Seven quantum particles joined as a network of 12 bonds: bounds from springs

Seven distinguishable particles of mass 1, except that number 5 has mass 10, move in the three-dimensional continuum at zero total momentum. They are bonded along 12, 14, 15, 16, 17, 23, 25, 26, 27, 34, 35, 45, and H = Σpᵢ²/2mᵢ + Σ_bonds v(r), with ħ = 1. Bound the ground-state energy E for v = −1/r and v = r.

Bounds are rounded outwards (lower ones down, upper ones up), and the constants in their formulas in the safe direction. Percentages come from the printed numbers.

If the kinetic energy is at least Σap², with each p conjugate to its bond, then E is at least the sum of the lowest levels e(a) of ap² + v. The naive split divides each particle's 1/2m equally among its bonds. Any springs kr²/2 on the bonds give a split that wastes nothing: if their ground state has ⟨r²⟩ = (3/2)D on a bond, then a = kD²/2 and p = Σₗ⟨rₗ·r⟩pₗ/⟨r²⟩ (optimized Hall–Post). In the tables D, a and e are rounded down in turn, and sums count each bond of a row. For k = 1 the normal modes' z = ω² solve (z − 2)(z² − 10z + 23)(5z³ − 42z² + 89z − 48) = 0, and are 0.837, 2, 2.10, 3.59, 5.46, 6.41, so Σω = ΣD ≈ 10.54.
bonds | naive a | D | a
12 | 1/10 + 1/10 = 1/5 | 0.82871 | 0.34338
14, 23 | 1/10 + 1/6 = 4/15 | 0.96767 | 0.46819
15, 25 | 1/10 + 1/80 = 9/80 | 0.61138 | 0.18689
16, 17, 26, 27 | 1/10 + 1/4 = 7/20 | 1.03799 | 0.53871
34 | 1/6 + 1/6 = 1/3 | 1.01715 | 0.51729
35, 45 | 1/6 + 1/80 = 43/240 | 0.69285 | 0.24002

For v = −1/r, scaling gives e(a) = −0.25/a. The best springs obey k ∝ 1/D^(3/2), solved by iteration (0.06 s) and rounded.
bond | naive e | e at k = 1 | tuned k | D | a | e
12 | −1.2500 | −0.7281 | 0.51 | 1.1832 | 0.3569 | −0.7005
14 (×2) | −0.9375 | −0.5340 | 0.42 | 1.3417 | 0.3780 | −0.6614
15 (×2) | −2.2223 | −1.3377 | 1 | 0.7570 | 0.2865 | −0.8727
16 (×4) | −0.7143 | −0.4641 | 0.24 | 1.9549 | 0.4585 | −0.5453
34 | −0.7500 | −0.4833 | 0.38 | 1.4427 | 0.3954 | −0.6323
35 (×2) | −1.3954 | −1.0416 | 0.79 | 0.8848 | 0.3092 | −0.8086
Summing over bonds gives E ≥ −13.9676 (naive), −8.8944 (k = 1) and −8.1994 (tuned k). Parabolas α + 0.472 kr²/2 that touch v lie above it, so envelope theory gives Σα + (3/2)Σω ≤ −10.9265 + 10.6016 × √0.472, and E ≤ −3.6429. A Gaussian with variances sD has ⟨H⟩ ≤ 2.6504/s − 8.5884/√s, so E ≤ −6.9574 at s = 0.381. Write it as exp(−ρ²/4s). Any function of this hyperradius ρ sees at most −0.58898∇² − 34.894/ρ in 18 dimensions, the operator that reproduces those terms, so E ≤ −7.1532.
Thus −8.1994 ≤ E ≤ −7.1532. Relative to the best upper bound, the three splits fall short by 95%, 24% and 15%, and the envelope misses by 49%. Tuning the springs closes 40% of the gap left at k = 1.

For v = r, scaling gives e(a) ≥ 2.3381 a^(1/3). The best springs obey k ∝ 1/√D, solved by iteration (0.07 s) and rounded.
bond | naive e | e at k = 1 | tuned k | D | a | e
12 | 1.367 | 1.63727 | 0.84 | 0.91208 | 0.34939 | 1.64677
14 (×2) | 1.504 | 1.81553 | 0.78 | 1.06603 | 0.44320 | 1.78263
15 (×2) | 1.128 | 1.33677 | 1 | 0.64793 | 0.20990 | 1.38952
16 (×4) | 1.647 | 1.90245 | 0.74 | 1.19057 | 0.52445 | 1.88551
34 | 1.621 | 1.87689 | 0.76 | 1.13029 | 0.48547 | 1.83759
35 (×2) | 1.318 | 1.45304 | 0.93 | 0.74489 | 0.25801 | 1.48847
Summing over bonds gives E ≥ 17.476 (naive), 20.33464 (k = 1) and 20.34764 (tuned k). Parabolas α + 1.02 kr²/2 that touch v lie above it, so envelope theory gives Σα + (3/2)Σω ≤ 7.170 + 14.241 × √1.02, and E ≤ 21.553. A Gaussian with variances sD has ⟨H⟩ ≤ 3.56013/s + 18.8042 √s, so E ≤ 20.407 at s = 0.523. Functions of its hyperradius see at most −0.791140∇² + 4.49415 ρ in 18 dimensions, so E ≤ 20.394.
Thus 20.34764 ≤ E ≤ 20.394. Relative to the best upper bound, the three splits fall short by 14%, 0.29% and 0.23%, and the envelope misses by 5.7%. Tuning the springs closes 22% of the gap left at k = 1.